Quenched free energy of a disordered directed polymer on three lanes

A directed path runs along three lanes, and at each step stays, with weight x, or moves to an adjacent lane. It then gains the weight u, v or w of the lane it is in. Steps are independently of type A with v = 3 or B with v = 2, equally likely, and x = 2, u = 2 and w = 1 throughout. Bound γ = lim ⟨ln Z⟩/N = −βf per step.

Bounds are rounded outwards (lower ones down, upper ones up), as are the least and greatest ratios below. Gaps come from the printed numbers.

The state is the lane. From the old state (row) to the new (column), the transfer matrices are A = [4 3 0; 2 6 1; 0 3 2] and B = [4 2 0; 2 4 1; 0 2 2].

By Jensen, averaging Z itself bounds γ from above: (1/2)A + (1/2)B = [8 5 0; 4 10 2; 0 5 4]/2 has the characteristic polynomial 2λ³ − 22λ² + 61λ − 40 and top eigenvalue 7.1019, so γ ≤ 1.9604. Multiplying each type's matrix by some c > 0 only adds ⟨ln c⟩ to γ, but can improve this annealed bound (Morita). Annealing shifts the types' frequencies to 0.562 and 0.438, and c = (4, 5) counters that. It gives [36 22 0; 18 44 9; 0 22 18]/2, with eigenvalue 31.5203, and subtracting (1/2) ln 4 + (1/2) ln 5 leaves γ ≤ 1.9528. Such weights on runs of 2, 3 and 4 steps give 1.9526909, 1.9526907 and 1.9526907. From below, ln Z is convex in the entries' logarithms, so each entry may be replaced by its geometric mean: [4 2.44949 0; 2 4.89898 1; 0 2.44949 2] has eigenvalue 7.0133, and γ ≥ 1.9478.

End the product of matrices with the column e = (3, 4, 2), which doesn't change γ. A step M after the k steps W multiplies Z by a weighted mean of the ratios of WMe's components to We's, whatever came earlier. So the mean logarithms of the least and greatest ratio bound γ.
k = 0: Ae = (24, 32, 16): 8; Be = (20, 24, 12): 6 to 20/3. So (1/2) ln 8 + (1/2) ln 6 ≤ γ ≤ (1/2) ln 8 + (1/2) ln(20/3), or 1.935 ≤ γ ≤ 1.989.
k = 1: AAe = (192, 256, 128): 8; ABe = (152, 196, 96): 6 to 19/3; BAe = (160, 192, 96): 8; BBe = (128, 148, 72): 6 to 32/5. So (1/2) ln 8 + (1/2) ln 6 ≤ γ ≤ (1/2) ln 8 + (1/4) ln(19/3) + (1/4) ln(32/5), or 1.935 ≤ γ ≤ 1.966.
k = 2: AAAe = (1536, 2048, 1024): 8; AABe = (1196, 1576, 780): 195/32 to 299/48; ABAe = (1216, 1568, 768): 8; ABBe = (956, 1216, 588): 49/8 to 239/38; BAAe = (1280, 1536, 768): 8; BABe = (1000, 1184, 584): 73/12 to 25/4; BBAe = (1024, 1184, 576): 8; BBBe = (808, 920, 440): 55/9 to 101/16. So 1.944 ≤ γ ≤ 1.958.
k = 3: AAAAe = (12288, 16384, 8192): 8; AAABe = (9512, 12628, 6288): 393/64 to 6.193; AABAe = (9568, 12608, 6240): 8; AABBe = (7472, 9796, 4824): 402/65 to 6.248; ABAAe = (9728, 12544, 6144): 8; ABABe = (7552, 9688, 4720): 295/48 to 118/19; ABBAe = (7648, 9728, 4704): 8; ABBBe = (5992, 7576, 3640): 130/21 to 6.268; BAAAe = (10240, 12288, 6144): 8; BAABe = (7936, 9476, 4712): 589/96 to 31/5; BABAe = (8000, 9472, 4672): 8; BABBe = (6256, 7364, 3608): 451/73 to 782/125; BBAAe = (8192, 9472, 4608): 8; BBABe = (6368, 7320, 3536): 221/36 to 199/32; BBBAe = (6464, 7360, 3520): 8; BBBBe = (5072, 5736, 2720): 68/11 to 634/101. The unrounded ratios give 1.9489 ≤ γ ≤ 1.9548.

Gaps are relative to the plain annealed bound's excess over the last row's midpoint, 0.0077.
k | sequences | γ ≥ | γ ≤ | gap | time
3 | 16 | 1.9489 | 1.9548 | 77% | <0.01 s
4 | 32 | 1.9510 | 1.9536 | 34% | <0.01 s
5 | 64 | 1.9520 | 1.9531 | 14% | <0.01 s
6 | 128 | 1.95240 | 1.95284 | 5.7% | <0.01 s
7 | 256 | 1.95257 | 1.95276 | 2.5% | <0.01 s
8 | 512 | 1.952641 | 1.952717 | 0.99% | <0.01 s
10 | 2,048 | 1.952682 | 1.952696 | 0.18% | 0.01 s
12 | 8,192 | 1.9526891 | 1.9526914 | 0.030% | 0.04 s
14 | 32,768 | 1.95269036 | 1.95269076 | 0.0052% | 0.2 s

The periodic chain AB = [22 20 3; 20 30 8; 6 16 7] grows at 1.9510 per step, below γ. Long pure stretches, with eigenvalues 8 and 6.2491, give 1.9559, above γ.